CO¹³⁺ at a bond length of 0.8, 4dσ state: a lower bound for an excited state, by cutting at its nodes

An electron moves around two fixed nuclei on the z axis: A, of charge 8, at z = −0.4, and B, of charge 6, at z = 0.4. Its distances are a from A and b from B. In atomic units, without the constant Coulomb energy between A and B,
  H = −∇²/2 + V, with V = −8/a − 6/b.
Use the prolate spheroidal coordinates λ = 5(a + b)/4 and μ = 5(a − b)/4, and let p = λ² − μ², so that λ ≥ 1, −1 ≤ μ ≤ 1 and V = 5μ/p − 35λ/p. The eigenfunctions with angular momentum 0 about the axis can be taken to be a function of λ times a function of μ. E is the energy of the one with one node in λ and two nodes in μ, named here by its united-atom limit. Numerically, E ≈ −7.58156 (computed). The task is to prove E ≥ −7.6 without a basis set.

On functions of λ and μ, 0.32p(H + 7.6) acts as the sum of
  L = −(λ² − 1)∂²/∂λ² − 2λ∂/∂λ + 2.432λ² − 11.2λ and
  M = −(1 − μ²)∂²/∂μ² + 2μ∂/∂μ + 1.6μ − 2.432μ².
Let F be L's eigenvalue with one node, and G be M's with two nodes. If −7.6 is replaced by a higher energy, F + G falls, because p > 0, and it vanishes at E. So the claim is that F + G ≥ 0. Numerically F ≈ −4.7952 and G ≈ 4.8213, so the two lower bounds can afford to lose 0.0261 between them.

To bound an eigenvalue with n nodes, cut the range at any n points. Vanishing there is n conditions, so by the min–max principle the eigenvalue is at least the lowest of the pieces' own lowest eigenvalues, for functions that vanish at the cuts. Nothing is lost if the cuts are at the true nodes. By Barta's inequality, a piece's lowest eigenvalue is at least the infimum of w = Lφ/φ, or Mφ/φ, for any smooth φ that is positive inside it. Take φ to be exp(−S) times a factor that vanishes at the cuts, with separate coefficients in S on each piece. Each round works on one variable, and first tries moving its cuts, if any are free to move. If there are none, or that wins back too little of the loss, it adds a term instead. The terms to try are drawn at random from a short list, with some constants sized from the computed mean of λ on its outermost piece. They are judged by the total over the pieces, since moving the cuts can share out a gain. Optimized values are only computed. The losses come from the printed numbers, as does the final percentage, which is rounded up.

A hydrogen-like 4d orbital with this energy has its radial node at r ≈ 0.769. At that distance from the axis in the midplane, λ = √(1 + 6.25r²), so first cut at λ = 2.2.
On 1 ≤ λ ≤ 2.2, with φ = (2.2 − λ) exp(−αλ),
  w = −α²(λ² − 1) + (2α − 11.2)λ + 2.432λ² − 2α(λ² − 1)/(2.2 − λ) + 2λ/(2.2 − λ).
The best choice is α ≈ 0.266, for which inf w ≈ −7.38.
On λ ≥ 2.2, with φ = (λ − 2.2) exp(−αλ),
  w = −α²(λ² − 1) + (2α − 11.2)λ + 2.432λ² + 2α(λ² − 1)/(λ − 2.2) − 2λ/(λ − 2.2).
The best choice is α ≈ 1.07, for which inf w ≈ −1.67.

First cut μ at the nodes of the united atom's spherical harmonic, μ = −0.58 and 0.58. With only μ in S, some piece has no bound (computed), so include μ² too.
On −1 ≤ μ ≤ −0.58, with φ = (−0.58 − μ) exp(−αμ − βμ²),
  w = 2β(1 − μ²) + (1.6 − 2α)μ − (4β + 2.432)μ² − 2α(1 − μ²)/(−0.58 − μ) − 2μ/(−0.58 − μ) − 4βμ(1 − μ²)/(−0.58 − μ) − (1 − μ²)(α + 2βμ)².
The best choice is α ≈ 0.781 and β ≈ −0.074, for which inf w ≈ 2.59.
On −0.58 ≤ μ ≤ 0.58, with φ = (0.58 + μ)(0.58 − μ) exp(−αμ − βμ²),
  w = 2β(1 − μ²) + (1.6 − 2α)μ − (4β + 2.432)μ² − (6μ² − 2)/((0.58 + μ)(0.58 − μ)) − 4αμ(1 − μ²)/((0.58 + μ)(0.58 − μ)) − 8βμ²(1 − μ²)/((0.58 + μ)(0.58 − μ)) − (1 − μ²)(α + 2βμ)².
The best choice is α ≈ 0.102 and β ≈ −0.099, for which inf w ≈ 5.72.
On 0.58 ≤ μ ≤ 1, with φ = (μ − 0.58) exp(−αμ − βμ²),
  w = 2β(1 − μ²) + (1.6 − 2α)μ − (4β + 2.432)μ² + 2α(1 − μ²)/(μ − 0.58) + 2μ/(μ − 0.58) + 4βμ(1 − μ²)/(μ − 0.58) − (1 − μ²)(α + 2βμ)².
The best choice is α ≈ −0.899 and β ≈ 0.063, for which inf w ≈ 5.48.

Round 1. The bounds lose 2.6 on F and 2.2 on G, so work on F. The lowest piece is 1 ≤ λ ≤ 2.2. A piece's level rises as it shrinks, so adjust the cut numerically, towards equal bounds. Rounded, the new cut is at λ = 1.77, and inf w on the pieces is −5.39 and −5.36.

Round 2. The bounds lose 0.59 on F and 2.2 on G, so work on G. The lowest piece is −1 ≤ μ ≤ −0.58. A piece's level rises as it shrinks, so adjust the cuts numerically, towards equal bounds. Rounded, the new cuts are at μ = −0.6873 and 0.5332, and inf w on the pieces is 4.8093, 4.8096 and 4.8102.

Round 3. The bounds lose 0.59 on F and 0.012 on G, so work on F. An attempt to move the cut gains little. The piece whose bound is furthest below its own computed level is λ ≥ 1.77, where the best S is about 1.11λ, for which w is 34.72, −3.12, −5.36, 0.25 and 39.68 at λ = 1.8, 2.2, 3.1, 5.1 and 9. Try another term in S:
  term | inf w on each piece
  ln(5 + λ) | −5.19, −4.90
  1/λ | −5.19, −4.62
  ln(1 + λ) | −5.16, −4.45
  ln(λ) | −5.16, −4.31
Keep ln(λ), which has the highest total, so that S = αλ + β ln(λ).

Round 4. The bounds lose 0.36 on F and 0.012 on G, so work on F. The lowest piece is 1 ≤ λ ≤ 1.77. A piece's level rises as it shrinks, so adjust the cut numerically, towards equal bounds. Rounded, the new cut is at λ = 1.721, and inf w on the pieces is −4.854 and −4.848.

Round 5. The bounds lose 0.059 on F and 0.012 on G, so work on F. An attempt to move the cut gains little. The piece whose bound is furthest below its own computed level is λ ≥ 1.721, where the best S is about 1.449λ − 0.984 ln(λ), for which w is −4.575, −4.659, −4.832, −4.085 and 4.676 at λ = 1.8, 2.2, 3, 5 and 9. Try another term in S:
  term | inf w on each piece
  ln(5 + λ) | −4.842, −4.789
  1/λ | −4.841, −4.739
  ln(1 + λ) | −4.841, −4.738
  1/(1 + λ) | −4.841, −4.802
Keep ln(1 + λ), which has the highest total, so that S = αλ + β ln(λ) + γ ln(1 + λ).

Round 6. The bounds lose 0.046 on F and 0.012 on G, so work on F. The lowest piece is 1 ≤ λ ≤ 1.721. A piece's level rises as it shrinks, so adjust the cut numerically, towards equal bounds. Rounded, the new cut is at λ = 1.7148, and inf w on the pieces is −4.7993 and −4.7989.

The bounds are now about −4.7993 and 4.8093, whose sum is safely positive. So it is enough to prove F ≥ −4.804 and G ≥ 4.804. On each piece, try subsets of the terms, and keep the fewest that leave room for rounding. Round their coefficients one at a time, optimizing the rest again. With these rounded coefficients, each piece's inequality is one for a polynomial on an interval, and is proved by Bernstein subdivision:
  1 ≤ λ ≤ 1.7148: φ = (1.7148 − λ) exp(−S) with S = 1.614λ − 0.18 ln(λ) − 1.7 ln(1 + λ) gives w ≥ −4.804
  λ ≥ 1.7148: φ = (λ − 1.7148) exp(−S) with S = 1.5591λ − 0.356 ln(λ) − 1.27 ln(1 + λ) gives w ≥ −4.804
  −1 ≤ μ ≤ −0.6873: φ = (−0.6873 − μ) exp(−S) with S = 1.403μ + 0.09μ² gives w ≥ 4.804
  −0.6873 ≤ μ ≤ 0.5332: φ = (0.5332 − μ)(0.6873 + μ) exp(−S) with S = 0.26μ − 0.175μ² gives w ≥ 4.804
  0.5332 ≤ μ ≤ 1: φ = (μ − 0.5332) exp(−S) with S = −0.68μ gives w ≥ 4.804
Hence F + G ≥ 0, and E ≥ −7.6, which is within 0.25% of the computed E.